How much charge puts ArH¹⁸⁺'s 1sσ level at −200?

An electron in ℝ³ has H = −½Δ − λ(18/r_A + 1/r_B) in atomic units, with A and B fixed 0.25 apart. 1sσ is the lowest level with axial angular momentum 0. We enclose the coupling λ at which its energy is −200.

Bounds are rounded outwards (lower ones down, upper ones up), and the denominator ⟨P·WP⟩ is rounded down. Gaps come from the printed bounds.

Put ξ = (r_A+r_B)/0.25, η = (r_B−r_A)/0.25 and ψ = e^(−2.5ξ)P(ξ,η). Times 2r_Ar_B, the equation becomes LP = λWP, with W = 4.75ξ + 4.25η ≥ 0.5 and
LP = −(ξ²−1)(P_ξξ − 5P_ξ) − 2ξ(P_ξ − 2.5P) − (1−η²)(P_ηη − 6.25P) + 2ηP_η.
L is symmetric for the weight e^(−5ξ), under which ξ and η are independent, with ⟨ξ⟩ = 6/5, ⟨ξ²⟩ = 37/25, ⟨η²⟩ = 1/3, ⟨η⁴⟩ = 1/5, ⟨η⁶⟩ = 1/7, ⟨η⁸⟩ = 1/9, ⟨η¹⁰⟩ = 1/11 and ⟨η¹²⟩ = 1/13.

λ is the lowest eigenvalue of this problem, and Temple's bound needs a floor ρ under the second. The values of 1/λ are the eigenvalues of the attraction relative to −½Δ + 200. For one charge Z they are (1/20)Z times 1 (once), 1/2, 1/3, …, from hydrogen's levels at m = 0. By Weyl's inequality, the sum's second is at most A's second plus B's first. So 1/λ₂ ≤ (9/10)(1/2) + (1/20)(1), and ρ = 2 will do. Adding the two top ones already gives λ ≥ 20/19.

L acts as
L(1) = 6.25 + 5ξ − 6.25η²,
L(η) = 8.25η + 5ξη − 6.25η³,
L(η²) = −2 + 12.25η² + 5ξη² − 6.25η⁴,
L(η³) = −6η + 18.25η³ + 5ξη³ − 6.25η⁵,
L(η⁴) = −12η² + 26.25η⁴ + 5ξη⁴ − 6.25η⁶,
so P = 1 + 3η + 4η² + 3η³ + η⁴ has LP = −1.75 + 5ξ + 6.75η + 15ξη + 30.75η² + 20ξη² + 36η³ + 15ξη³ + 1.25η⁴ + 5ξη⁴ − 18.75η⁵ − 6.25η⁶ and WP = 4.75ξ + 4.25η + 14.25ξη + 12.75η² + 19ξη² + 17η³ + 14.25ξη³ + 12.75η⁴ + 4.75ξη⁴ + 4.25η⁵.
Then ⟨P·LP⟩/⟨P·WP⟩ ≈ 163.655/148.563, the mean, is between 1.1015 and 1.1016, so λ ≤ 1.1016. The residual f = LP − 1.1WP is
−1.75 − 0.225ξ + 2.075η − 0.675ξη + 16.725η² − 0.9ξη² + 17.3η³ − 0.675ξη³ − 12.775η⁴ − 0.225ξη⁴ − 23.425η⁵ − 6.25η⁶.
Averaged over η, f² is about 7.433 − 2.099ξ + 0.8306ξ², and its exact coefficients give ⟨f²⟩ ≤ 6.15. The variance is at most ⟨f²/W⟩/⟨P·WP⟩, and W ≥ 0.5 puts that under 6.15/(0.5×148.563) ≤ 0.0828. Temple's bound, mean − variance/(ρ − mean), is λ ≥ 1.1015 − 0.0828/(2 − 1.1016) ≥ 1.009, still short of 20/19.

Goerisch's device recovers what W ≥ 0.5 wastes: for any polynomial w, ⟨f²/W⟩ ≤ 2⟨fw⟩ − ⟨Ww²⟩ + ⟨(f−Ww)²⟩/0.5. From 12.3 at w = 0, the best w of degrees (0,1) in ξ and η gives 11.7 (λ ≥ 1.0138), (1,2) gives 9.62 (λ ≥ 1.0294), (1,4) gives 1.09 (λ ≥ 1.0933), (2,6) gives 0.822 (λ ≥ 1.0953) and (4,8) gives 0.818 (λ ≥ 1.0953).

At w = 0, dropping any term but the 1 from 1 + 3η + 4η² + 3η³ + η⁴ leaves only λ ≤ 1.24 without 3η, only λ ≤ 1.30 without 4η², only λ ≤ 1.17 without 3η³ and [0.82, 1.11] without η⁴.

Lehmann's method maximizes Temple's bound over all P of given degrees in ξ and η, still with ρ = 2. The small w has the same degrees as P, and the large w, which the gap refers to, one more in ξ and two more in η. Each row raises whichever degree turns out to help more.
degrees | λ ≥ (small w) | λ ≥ (large w) | λ ≤ | gap/λ | time
(0,0) | none | none | 1.784 | – | 2 ms
(0,1) | none | 0.953 | 1.267 | 29% | 3 ms
(0,2) | 0.959 | 1.075 | 1.132 | 5.2% | 4 ms
(0,3) | 1.073 | 1.092 | 1.104 | 1.1% | 6 ms
(0,4) | 1.0937 | 1.0975 | 1.0992 | 0.15% | 9 ms
(0,5) | 1.09785 | 1.09866 | 1.09887 | 0.019% | 10 ms
(0,6) | 1.098345 | 1.098796 | 1.098842 | 0.0042% | 10 ms
(1,6) | 1.098788 | 1.098813 | 1.098825 | 0.0011% | 40 ms
(1,7) | 1.0988109 | 1.0988218 | 1.0988234 | 0.00015% | 60 ms

By scaling, charges 18 and 1 at the distance 0.25λ have the energy (−200)/λ². By the virial theorem, distance times energy falls as they part, so ArH¹⁸⁺ at 0.25 has 1sσ above (−200)/1.098821 ≥ −182.1.